Nucleation of superconductivity at a surface in a stepped magnetic field

The linearized Ginzburg–Landau operator H = −∂²/∂x² + (−i∂/∂y − A(x))² + V(x) acts in the continuum half-plane, with ∂ψ/∂x = ½ψ at x = 0. The field B = A′ is 0 for 0 < x < 1, 0 for 1 < x < 2.5 and 1 for x > 2.5, and A(0) = 0. V is 0.5 for 1 < x < 2.5, and otherwise 0. Enclose E, the bottom of the spectrum.

Bounds are rounded outwards (lower ones down, upper ones up), and the least values of G and the parabolas' minima are rounded down. Gaps come from the printed numbers.

Here A = 0, 0 and x − 2.5 in turn. For ψ = e^(iky)f(x), the potential for f is (A − k)² + V, with lowest level E(k).

From above, take f = 45 + 8x − 4x² on 0 < x < 4.5, and 0 elsewhere.
x | ∫f² | ∫f′² | ∫Af² | ∫A²f²
0 to 1 | 34103/15 | 64/3 | 0 | 0
1 to 2.5 | 15924/5 | 72 | 0 | 0
2.5 to 4.5 | 19456/15 | 2528/3 | 10816/15 | 64768/105
The best k is ⟨A⟩ ≈ 0.1067, with energy 0.1386 + 0.0913 − 0.0114 + 0.3856 (the last from V and the boundary), so E ≤ 0.605.

At k = 0.1, for any continuous F, expanding ∫(f′ + Ff)² ≥ 0 bounds E(k) by the least of G = F′ − F² + (A − 0.1)² + V.
x | F | G | least
0 to 0.25 | −0.5 + 0.76x | 0.52 + 0.76x − 0.5776x² | 0.520
0.25 to 0.5 | −0.46 + 0.6x | 0.3984 + 0.552x − 0.36x² | 0.513
0.5 to 0.75 | −0.44 + 0.56x | 0.3764 + 0.4928x − 0.3136x² | 0.544
0.75 to 1 | −0.41 + 0.52x | 0.3619 + 0.4264x − 0.2704x² | 0.517
1 to 1.25 | 0.07 + 0.04x | 0.5451 − 0.0056x − 0.0016x² | 0.535
1.25 to 1.5 | 0.07 + 0.04x | 0.5451 − 0.0056x − 0.0016x² | 0.533
1.5 to 1.75 | 0.07 + 0.04x | 0.5451 − 0.0056x − 0.0016x² | 0.530
1.75 to 2 | 0.07 + 0.04x | 0.5451 − 0.0056x − 0.0016x² | 0.527
2 to 2.25 | 0.07 + 0.04x | 0.5451 − 0.0056x − 0.0016x² | 0.524
2.25 to 2.5 | 0.07 + 0.04x | 0.5451 − 0.0056x − 0.0016x² | 0.521
2.5 to 2.75 | −1.33 + 0.6x | 5.5911 − 3.604x + 0.64x² | 0.520
2.75 to 3 | −1.33 + 0.6x | 5.5911 − 3.604x + 0.64x² | 0.517
3 to 3.25 | −1.33 + 0.6x | 5.5911 − 3.604x + 0.64x² | 0.539
3.25 to 3.5 | −0.94 + 0.48x | 6.3564 − 4.2976x + 0.7696x² | 0.518
above 3.5 | −2.76 + x | 0.1424 + 0.32x | 1.262
The boundary term has the right sign, as F(0) = −0.5 ≥ −0.5, so E(0.1) ≥ 0.513, against an uncertified estimate of 0.571.

Outside −2.5 ≤ k ≤ 2.5, |A − k| ≥ 2.5 for 0 ≤ x ≤ 2.5. Any zero of A − k then has 2.5 magnetic lengths of uniform field on each side. Cut out with Neumann ends, that oscillator starts above 0.98|B|, and the potential is higher everywhere else, so E(k) ≥ 0.98. In between, E(k) − k² is a minimum of functions linear in k, so it's concave and lies above its chords. Fine step potentials bound E(k) at each node:
k | E(k) ≥ | parabola below E back to the last node (rounded) | its minimum
−2.5 | 6.944 | – | –
−0.4 | 0.778 | k² − 0.0362k + 0.6035 | 0.778 at −0.4
0.1 | 0.570 | k² − 0.1160k + 0.5716 | 0.568 at 0.06
0.4 | 0.645 | k² − 0.2500k + 0.5850 | 0.569 at 0.13
1 | 0.925 | k² − 0.9333k + 0.8583 | 0.640 at 0.47
1.7 | 0.994 | k² − 2.6014k + 2.5264 | 0.834 at 1.30
2.5 | 0.999 | k² − 4.1938k + 5.2334 | 0.836 at 2.10
The weakest stretch, −0.4 to 0.1, gives E ≥ 0.568.

Finite elements at k = 0.085 give E ≤ 0.570606. Adding nodes where the bound is weakest, with each E(k) bounded to five places:
nodes | weakest k | lower | gap/max abs(B) | seconds
2 | 0.59 | −2.7 | 3.3 | 0.5
4 | 1.73 | 0.39 | 0.18 | 0.8
7 | 0.06 | 0.5690 | 0.0016 | 1
10 | 0.09 | 0.570579 | 2.7e-5 | 2
With 10 nodes, the parabolas stay above the unrounded upper bound outside [0, 0.1], so any minimizing k lies there.

At k = 0.085, ⟨x⟩ ≈ 1.47, ⟨(A − k)²⟩ ≈ 0.0647 and E″ ≈ 1.7, and the regions hold 0.3707, 0.4670 and 0.1623 of the state (uncertified). The band dips at least 0.429 below the bulk Landau level 1.